Exactly solvable pieces for the mixed-spin (3/2, 1) Heisenberg model on the three-dimensional Lieb lattice

Spins 3/2 (A sites) and 1 (B sites) sit on the infinite three-dimensional Lieb lattice (a simple cubic lattice with an extra site on every bond). Its 3D cell has four sites (A, B1 to B3), and B1(0,1,0) is B1 shifted by (0,1,0) cells. Each cell's six bonds are equivalent, with J = 1: A–B1, A–B1(0,1,0), A–B2, A–B2(0,0,1), A–B3, A–B3(−1,0,0).
H = Σ J Sᵢ·Sⱼ counts each bond once, with ħ = 1. Bound the ground-state energy per site, e.

Decimal bounds are rounded outwards (lower ones down, upper ones up). Gaps and percentages come from the printed numbers.

Let c be the mean of ⟨S·S⟩ over the bonds. There are 3/2 bonds per site, so e = (3/2)c. An operator inequality on a small piece, averaged over its symmetry copies, constrains c in any state. Minimizing e under such constraints gives a lower bound. A piece's sites are numbered as listed, and a sum of spins shares its letter with its quantum number.

Single bonds allow −5/2 ≤ c ≤ 3/2 for spins 1 and 3/2, so e ≥ −15/4, with the optimum c = −5/2.

Stars.
(a) On the six-arm star {A, B1, B2, B3, B1(0,1,0), B2(0,0,1), B3(−1,0,0)}, K = S₂+…+S₇ and T = S₁+K give S₁·K = (1/2)T(T+1) − (1/2)K(K+1) − 15/8, with minimum −21/2 at (K, T) = (6, 9/2) (next −9 at (5, 7/2), then −15/2 at (4, 5/2)). Its six bonds give 6c ≥ −21/2, which the last optimum's −15 violates.
By (a), e = (1/4)(6c) ≥ −21/8, now at c = −7/4.

Trial states give upper bounds.
Put B1, B2 and B3 down and A up in every cell. Then 6 of 6 bonds are antiparallel, so c = −3/2 and e ≤ −9/4 = −2.25.
On each antiparallel bond, with i up and j down, now apply exp(−2iθ SˣᵢSʸⱼ), and write s = sin θ, u = cos θ. These gates commute, and a partner of spin S shortens a site's mean spin by u^(2S). Summing 2S over a site's partners gives m = 12 (A) and 6 (B1, B2, B3). With g = uᵐ⁻¹, a gated bond's ⟨S·S⟩ is multiplied by gᵢgⱼ + s(gᵢ + gⱼ):
  c = −(3/2)u¹⁶ − (3/2)su⁵ − (3/2)su¹¹
At s = 0.12, c ≈ −1.67545 and e ≤ −2.5131.

Each row keeps the pieces above it, except in the last column. Gaps run from the exact fractions above to the −2.5131 of the gated state, relative to its magnitude.
pieces added | inequalities kept for these pieces (the strongest for each left side) | e ≥ | gap | e ≥ from these and single bonds
single bonds | 2 | −3.7500 | 49% | −3.7500
stars | 1 | −2.6250 | 4.5% | −2.6250

So −2.6250 ≤ e ≤ −2.5131.